Is there a gap in a qutrit chain with the moves 01 ↔ 20, 02 ↔ 21 and 11 ↔ 12?

Each site of an infinite chain has the states |0⟩, |1⟩, |2⟩, and H = Σhᵢ, where hᵢ acts on 2 consecutive sites as P₁ + 3P₂ + P₃, with orthogonal projectors on
P₁: 3|01⟩ − 2|20⟩
P₂: |02⟩ − |21⟩
P₃: |11⟩ − 2|12⟩
Bound Δ, the infimum of the positive spectrum over all finite defects and domain walls between zero-energy states.

All bounds are rounded outwards (lower ones down, upper ones up).

Up to period 3, the repeating patterns on which no term acts are 0 and 2.

Upper bounds. H maps a finite defect in such patterns only to other shapes and positions of it, and any positive level among these is at least Δ (z is the Bloch phase per step, tried at ±1). A search of hundreds of defects for low levels gave this example:
- …222 01111 000… reaches more than 1000 shapes. Keeping 3, 10, 40, 200, 1000 of them, always adding the narrowest neighbour (widths up to 5, 5, 5, 6, 7), and minimizing ⟨H²⟩/⟨H⟩, which ignores zero modes, gives Δ ≤ 1.25, 0.129, 0.0809, 0.0507, 0.0359, the last at z = −1.

On 3 sites, h₁+h₂ splits the strings on which it acts into connected classes:
001 020 210: [[18,−12,0], [−12,47,−39], [0,−39,39]]/26, characteristic polynomial x(13x² − 52x + 33), eigenvalues 0, (26 − √247)/13, (26 + √247)/13
002 021 022 211 212: [[15,−15,0,0,0], [−15,30,0,−15,0], [0,0,15,0,−15], [0,−15,0,17,−4], [0,0,−15,−4,23]]/10, characteristic polynomial x(20x⁴ − 200x³ + 645x² − 720x + 189), eigenvalues 0, 0.374, 1.60, 3.47, 4.55
010 200: [[9,−6], [−6,4]]/13, eigenvalues 0, 1
011 012 201 202 220 221: [[116,−52,−60,0,0,0], [−52,194,0,−60,0,0], [−60,0,130,0,−60,0], [0,−60,0,235,0,−195], [0,0,−60,0,40,0], [0,0,0,−195,0,195]]/130, eigenvalues 0, 0.0766, 0.573, 1.35, 1.77, …
101 110 120: [[45,0,−30], [0,13,−26], [−30,−26,72]]/65, characteristic polynomial x(65x² − 130x + 49), eigenvalues 0, (65 − 4√65)/65, (65 + 4√65)/65
102 111 112 121 122: [[15,0,0,−15,0], [0,4,−4,−4,0], [0,−4,10,0,−4], [−15,−4,0,23,0], [0,0,−4,0,8]]/10, characteristic polynomial x(125x⁴ − 750x³ + 1325x² − 850x + 174), eigenvalues 0, 0.411, 0.686, 1.42, 3.49

Lower bounds. Let εₘ be the least nonzero level of m consecutive terms with open ends. Terms more than 1 apart commute, so their products are ≥ 0, and ‖h‖ ≤ 3. Squaring the block and adding its translates, as Knabe did, then gives Δ ≥ (mεₘ − 3)/(m − 1), which no length below makes positive. A semidefinite program also looks for a γ for which H² − γH splits into positive m-term pieces and positive distant products, so Δ ≥ γ.
m | largest matrix | εₘ ≥ | in the class of | unknowns in the program | γ | seconds
2 | 6 | 0.0766 | 011 | 3 | fails (≈ −0.75) | 0.02
3 | 23 | 0.00314 | 1001 | 42 | fails (≈ −0.20) | 0.03
4 | 77 | 0.00001 | 10001 | 661 | fails (≈ −0.065) | 0.3
5 | 239 | 0.000003 | 010001 | 8456 | fails (≈ −0.016) | 66

So Δ ≤ 0.0359, and none of these lower bounds is positive.